The monomer–dimer gas on a two-dimensional net with coordination 4 and 5

The infinite net has sites A, B and C in each cell (r₁,r₂). The bonds are A–A(0,1), A–B, A–C, A–C(−1,0), B–B(0,1), B–C, C–C(0,1) and their translates, where a bare letter means cell 0. Dimers cover bonds, no two sharing a site, with activity z = 2. Bound the pressure p = lim (ln Z)/N per site.

Bounds are rounded outwards (lower ones down, upper ones up). Gaps and percentages come from the printed numbers.

By Heilmann–Lieb the matching polynomial's roots are real, with squares x ≤ 4(5 − 1) = 16. So p is the mean of g(x) = ½ ln(1 + 2x), whose derivatives alternate in sign. By Godsil, ⟨xᵏ⟩ counts closed walks of length 2k on the tree of self-avoiding paths.

From A or C, the paths of 1, 2, … steps number 5, 19, 68, 232, 781, and the closed walks of 2, 4, … steps 5, 5² + 4×4 + 3 = 44, 5³ + 2×5×19 + 4×4² + 3² + 68 = 456, then 5112 and 60008.
From B, the paths of 1, 2, … steps number 4, 14, 52, 188, 650, and the closed walks of 2, 4, … steps 4, 4² + 2×4 + 2×3 = 30, 4³ + 2×4×14 + 2×4² + 2×3² + 52 = 278, then 2878 and 31878.
With one ring of 3 bonds per cell, the mean first departs from that on the tree of all non-reversing paths at k = 3: 1196/3 − 6×1/3 = 1190/3.

For k = 0, 1, …, the moments mₖ = ⟨xᵏ⟩ begin 1, 14/3, 118/3, 1190/3, 13102/3, 151894/3, 1821286/3, 7453348. The means of (16 − x)xᵏ begin 34/3, 106/3, 698/3, 5938/3, 19246, 203006.

A Gauss, Radau or Lobatto rule replaces the spectrum by a few weighted nodes with the same moments up to order K, fixing none, one or both ends of x's range as nodes. The others are the roots of a polynomial that is orthogonal under the weight which vanishes at those ends. The rule integrates a Hermite interpolant of g, whose remainder has one sign, so rules with a node at 0 give lower bounds and the others upper bounds.
K = 1: Lobatto gives (17/24) g(0) + (7/24) g(16), so p ≥ 0.509.
   Gauss gives g(14/3), so p ≤ 1.168.
K = 2: Radau gives (79/177) g(0) + (98/177) g(59/7), so p ≥ 0.797.
   Radau gives (578/657) g(53/17) + (79/657) g(16) ≈ 0.871 + 0.210, so p ≤ 1.081.
K = 3: Lobatto gives (781/2094) g(0) + 0.5699 g(349/53) + (57/998) g(16) ≈ 0 + 0.755 + 0.100, so p ≥ 0.855.
   Gauss, from the roots of 79x² − 959x + 1368, gives 0.6588 g(1.651) + 0.3412 g(10.49) ≈ 0.481 + 0.527, so p ≤ 1.008.
K = 4: Radau, from the roots of 57x² − 896x + 2707, gives 0.2836 g(0) + 0.48576 g(4.0804) + 0.230656 g(11.6389) ≈ 0 + 0.5380 + 0.3678, so p ≥ 0.905.
   Radau, from the roots of 781x² − 7994x + 8889, gives 0.58462 g(1.2694) + 0.3869 g(8.966) + 0.02846 g(16) ≈ 0.3694 + 0.5689 + 0.0498, so p ≤ 0.989.
K = 5: Lobatto, from the roots of 8889x² − 123469x + 315080, gives 0.2532 g(0) + 0.4570 g(3.369) + 0.2756 g(10.52) + 0.01421 g(16) ≈ 0 + 0.4675 + 0.4262 + 0.0248, so p ≥ 0.918.
   Gauss, from the roots of 6909x³ − 132841x² + 622328x − 419688, gives 0.4686 g(0.8078) + 0.3633 g(6.108) + 0.1681 g(12.31) ≈ 0.225 + 0.469 + 0.273, so p ≤ 0.967.
K = 6: Radau, from the roots of 52461x³ − 1193772x² + 7634936x − 11976985, gives 0.20813 g(0) + 0.38683 g(2.332) + 0.27613 g(7.688) + 0.12891 g(12.74) ≈ 0 + 0.335 + 0.386 + 0.211, so p ≥ 0.932.
   Radau, from the roots of 478691x³ − 8358546x² + 34465310x − 19456615, gives 0.4281 g(0.6689) + 0.3586 g(5.277) + 0.2062 g(11.52) + 0.007063 g(16) ≈ 0.182 + 0.439 + 0.328 + 0.012, so p ≤ 0.961.

Gaps are relative to the last row's midpoint, p ≈ 0.946, and some odd K are skipped.
K | p ≥ | p ≤ | gap/p
6 | 0.932 | 0.961 | 3.1%
7 | 0.936 | 0.954 | 1.9%
8 | 0.941 | 0.952 | 1.2%
10 | 0.9441 | 0.9483 | 0.44%
12 | 0.9453 | 0.9470 | 0.18%
13 | 0.9455 | 0.9466 | 0.12%
These rules and 13 exact moments took 1 s. The Mayer series begins 14/3 − 118/3 + 4760/9 − 26204/3 ≈ −8240, with growing terms. At K = 8, knowing only x ≤ 32 gives p ≤ 0.953, and having no ceiling p ≤ 0.954, which multiply the gap by 1.1 and 1.2.

The covered share of the sites is ρ = ⟨zx/(1 + zx)⟩. Its derivatives in x alternate too, and the rules without the top node are Padé approximants. These are the first few.
ρ ≤ 14z/(3 + 14z) ≤ 0.9033
ρ ≥ 98z/(21 + 177z) ≥ 0.5226
ρ ≤ (1106z + 4104z²)/(237 + 2877z + 4104z²) ≤ 0.8314
ρ ≥ (798z + 5818z²)/(171 + 2688z + 8121z²) ≥ 0.6538
ρ ≤ (96726z + 1044512z² + 1259064z³)/(20727 + 398523z + 1866984z² + 1259064z³) ≤ 0.7868
K = 13 gives 0.7370 ≤ ρ ≤ 0.7426. The Bethe approximation, which ignores rings, gives p ≈ 0.9471, and that lies 0.053% of p above the upper bound.